The low levels of BeLiH₂⁸⁺ as a piece of the triangular lattice

Nuclei 1–4, of charges 4, 1, 1, 3, are fixed in the xy plane at (0,0), (2,0), (3,1) and (5,1), with x in units of 0.3 and y in units of 0.3√3. An electron in ℝ³, at distances r₁, …, r₄ from them, has H = −½Δ − 4/r₁ − 1/r₂ − 1/r₃ − 3/r₄ in atomic units. Which levels lie below −5.445, and in what order?

Bounds are rounded outwards (lower ones down, upper ones up). Gaps come from the printed bounds.

The point group is Cs, and no two sites are equivalent. Its 2 symmetry sectors are named here by a function that belongs to each, about the centroid, (s) being the invariant one. The second level of (s) is called 2(s). One s orbital on each of the 4 sites spans 4×(s), and the 12 p orbitals span 8×(s) and 4×(z).

The table gives the distances Rᵢⱼ and, from their unrounded values, the potential of the other charges Zⱼ and ⟨H⟩ (rounded up) in each nucleus's own 1s orbital.
site | to 1 | to 2 | to 3 | to 4 | Σ Zⱼ/Rᵢⱼ | 1s energy
1 | 0 | 0.6 | 1.04 | 1.59 | 4.52 | −12.4
2 | 0.6 | 0 | 0.6 | 1.04 | 11.2 | −6.96
3 | 1.04 | 0.6 | 0 | 0.6 | 10.5 | −6.82
4 | 1.59 | 1.04 | 0.6 | 0 | 5.15 | −9.51

By Birman–Schwinger, the levels below −(3.3)²/2 are as many as the eigenvalues above 3.3 of Σ ZᵢPᵢₙ/n, where Zᵢ is site i's charge and Pᵢₙ projects on its shell n of Sturmians (hydrogen orbitals with exponent 3.3) in the inner product of −½Δ + 5.445. Past shell N, replacing 1/n by 0 can only lower that count, and by 1/(N+1) only raise it. The larger count is finite once 9/(N+1) < 3.3, from N = 2 on. Interval arithmetic gives these numbers of levels in each sector, and of states in all:
N | (s) | (z) | states | time
2 | 2–8 | 0–2 | 2–10 | 10 ms
3 | 2–5 | 0–1 | 2–6 | 20 ms
4 | 3–4 | 1 | 4–5 | 30 ms
6 | 4 | 1 | 5 | 60 ms
So exactly 5 states, not counting spin, lie below −5.445.

Moving the exponent from 3.3 until a count changes encloses each level E.
level | N=4 (0.1 s) | N=6 (0.2 s) | N=10 (2.8 s) | functions | last gap/(−E)
1(s) | [−13.7, −11.3] | [−13.03, −12.17] | [−12.78, −12.53] | 880 | 2%
2(s) | [−10.5, −8.9] | [−10.14, −9.65] | [−10.00, −9.87] | 880 | 1%
3(s) | [−7.47, −5.73] | [−7.02, −6.35] | [−6.84, −6.66] | 880 | 3%
4(s) | [−6.12, −5.35] | [−6.030, −5.939] | [−6.011, −5.996] | 880 | 0.3%
1(z) | [−5.98, −5.61] | [−5.903, −5.825] | [−5.887, −5.875] | 660 | 0.2%
Of 4 pairs of levels in different sectors, these columns order 2, 4 and 4. N = 10 proves 1(s) < 2(s) < 3(s) < 4(s) < 1(z).

The first excitation, to 2(s), costs between 2.53 and 2.91.

With all lengths times 2, N = 10 gives 1(s) in [−10.64, −9.77], 2(s) in [−7.34, −6.86], 3(s) in [−5.55, −5.42], 4(s) in [−4.414, −4.316] and 1(z) in [−4.206, −4.141]. So these levels have the same order at both sizes.